Quantum Max Cut on a graph with 13 vertices and 24 edges, with weights

On 13 qubits, hᵢⱼ = (1 − SWAPᵢⱼ)/2 projects on a singlet. Bound the top eigenvalue λ of Σ w hᵢⱼ over the 24 edges:
w = 3 on 1–4, 1–9, 2–3, 2–9, 5–8, 6–7, 9–10, 9–13, 10–11, 12–13
w = 2 on 1–2, 3–4, 5–9, 6–9, 7–9, 8–9, 10–13, 11–12
w = 1 on 3–6, 4–5, 5–6, 7–8, 7–11, 8–12

Bounds are rounded outwards (lower ones down, upper ones up). Percentages come from the printed bounds, and the share of λ that the matching achieves is rounded down.

Any state's score bounds λ from below. A maximum cut, {1,3,5,7,9,10,12} | {2,4,6,8,11,13}, misses 1–9, 5–9, 7–9, 9–10, and scores 42/2 as a product state. Singlets on the matching 1–9, 2–3, 5–8, 6–7, 10–11, 12–13 leave 1/4 on the other edges, and score 18 + 34/4 = 26.5.

From above, a star of d edges has Σh ≤ (d+1)/2, so the positive parts of 2⟨h⟩ − 1 form a fractional matching. Its dual, yᵢ + yⱼ ≥ w with y = 2 on {1,2,5,6,10,13} and 1 on {3,4,7,8,9,11,12}, gives λ ≤ (52 + 19)/2 = 35.5.

Squares of Hermitian operators are nonnegative, and expand by h² = h and {hᵢⱼ, hᵢₖ} = (hᵢⱼ + hᵢₖ − hⱼₖ)/2. Images are under the 4 symmetries generated by (1 2)(3 4)(5 6)(7 8)(10 13)(11 12) and (1 13)(2 10)(3 11)(4 12)(5 8)(6 7).
  (7 − h₁,₂ − 5h₁,₄ − 4h₁,₉)² = 49 − 8.5h₁,₂ − 32.5h₁,₄ − 28h₁,₉ − 2.5h₂,₄ − 2h₂,₉ − 10h₄,₉, weight 3, 4 images
  (7 − 5h₁,₄ − 3h₃,₄ − 2h₄,₅)² = 49 − 32.5h₁,₄ − 22.5h₃,₄ − 16h₄,₅ − 7.5h₁,₃ − 5h₁,₅ − 3h₃,₅, weight 3, 4 images
  (9 − 2(h₃,₆ + h₆,₉) − 4h₅,₆ − 6h₆,₇)² = 81 − 20(h₃,₆ + h₆,₉) − 36h₅,₆ − 48h₆,₇ − 4(h₃,₅ + h₅,₉) − 6(h₃,₇ + h₇,₉) − 2h₃,₉ − 12h₅,₇, weight 1, 4 images
  (5 − 2(h₁,₉ + h₂,₉ + h₉,₁₀ + h₉,₁₃))² = 25 − 10(h₁,₉ + h₂,₉ + h₉,₁₀ + h₉,₁₃) − 2(h₁,₂ + h₁,₁₀ + h₁,₁₃ + h₂,₁₀ + h₂,₁₃ + h₁₀,₁₃), weight 3
  (3 − 2(h₁,₂ + h₁,₉ + h₂,₉))² = 9 − 6(h₁,₂ + h₁,₉ + h₂,₉), weight 14, 2 images
  (3 − 2(h₅,₈ + h₅,₉ + h₈,₉))² = 9 − 6(h₅,₈ + h₅,₉ + h₈,₉), weight 18, 2 images
The weighted sum is ≥ 0, with constant 4×3×49 + 4×3×49 + 4×81 + 3×25 + 2×14×9 + 2×18×9 = 2151. Dropping non-edges, each coefficient of −h should reach 68w:
  1–2, 10–13: 2×3×8.5 + 3×2 + 14×6 = 141
  1–4, 2–3, 10–11, 12–13: 2×3×32.5 = 195, short by 9 each
  1–9, 2–9, 9–10, 9–13: 3×28 + 3×2 + 3×10 + 14×6 = 204
  3–4, 11–12: 2×3×22.5 = 135, short by 1 each
  3–6, 4–5, 7–11, 8–12: 3×16 + 20 = 68
  5–6, 7–8: 2×36 = 72
  5–8, 6–7: 2×48 + 18×6 = 204
  5–9, 6–9, 7–9, 8–9: 4 + 20 + 6 + 18×6 = 138
Since h ≤ 1, λ ≤ (2151 + 38)/68 < 32.1912.

Diagonalization certifies 29.0917 ≤ λ ≤ 29.0918. Measured from the lower end, the stars are 22% off and these squares 11%. At level k of a hierarchy, a semidefinite program finds the best sum of squares of degree-k polynomials in Paulis or swaps:
  Pauli level 1 (24 moments): λ ≤ 40.0524, 38% off
  swap level 1 (594 moments, 0.2 s): λ ≤ 29.9318, 2.9% off
  Pauli level 2 (594 moments, 0.5 s): λ ≤ 29.5158, 1.5% off

Uncertified ⟨h⟩ at swap level 1 (in brackets, the top eigenstate), for one edge of each symmetry class: 0.38 (0.45) on 1–2, 0.84 (0.88) on 1–4, 0.50 (0.43) on 1–9, 0.47 (0.44) on 3–4, 0.46 (0.32) on 3–6, 0.47 (0.41) on 5–6, 0.85 (0.96) on 5–8, 0.32 (0.25) on 5–9. The relaxation puts 24.304 on the 78 pairs within {1…13}, where a total spin ≥ 1/2 allows (13 − 1)(13 + 3)/8 = 24. That constraint alone gives 29.8254, closing 13% of the gap.

Total spin 13/2 scores 0. For each lower total spin S, the top eigenvalue, and its bound from swap level 1 with ⟨hS²⟩ = S(S+1)⟨h⟩ imposed:
  S = 11/2, irrep [12,1], dimension 13 − 1 = 12: x/2 ≈ 11.502, where x³ − 33x² + 252x − 507 = 0; bound 11.502
  S = 9/2, irrep [11,2], dimension 78 − 13 = 65: 16.353; bound 16.841
  S = 7/2, irrep [10,3], dimension 286 − 78 = 208: 21.024; bound 21.790
  S = 5/2, irrep [9,4], dimension 715 − 286 = 429: 24.338; bound 25.697
  S = 3/2, irrep [8,5], dimension 1287 − 715 = 572: 26.663; bound 28.392
  S = 1/2, irrep [7,6], dimension 1716 − 1287 = 429: 29.092; bound 29.807
Only S = 1/2 has a bound reaching λ.

By the printed squares alone, the matching achieves 26.5/32.1912 ≥ 82.3% of λ.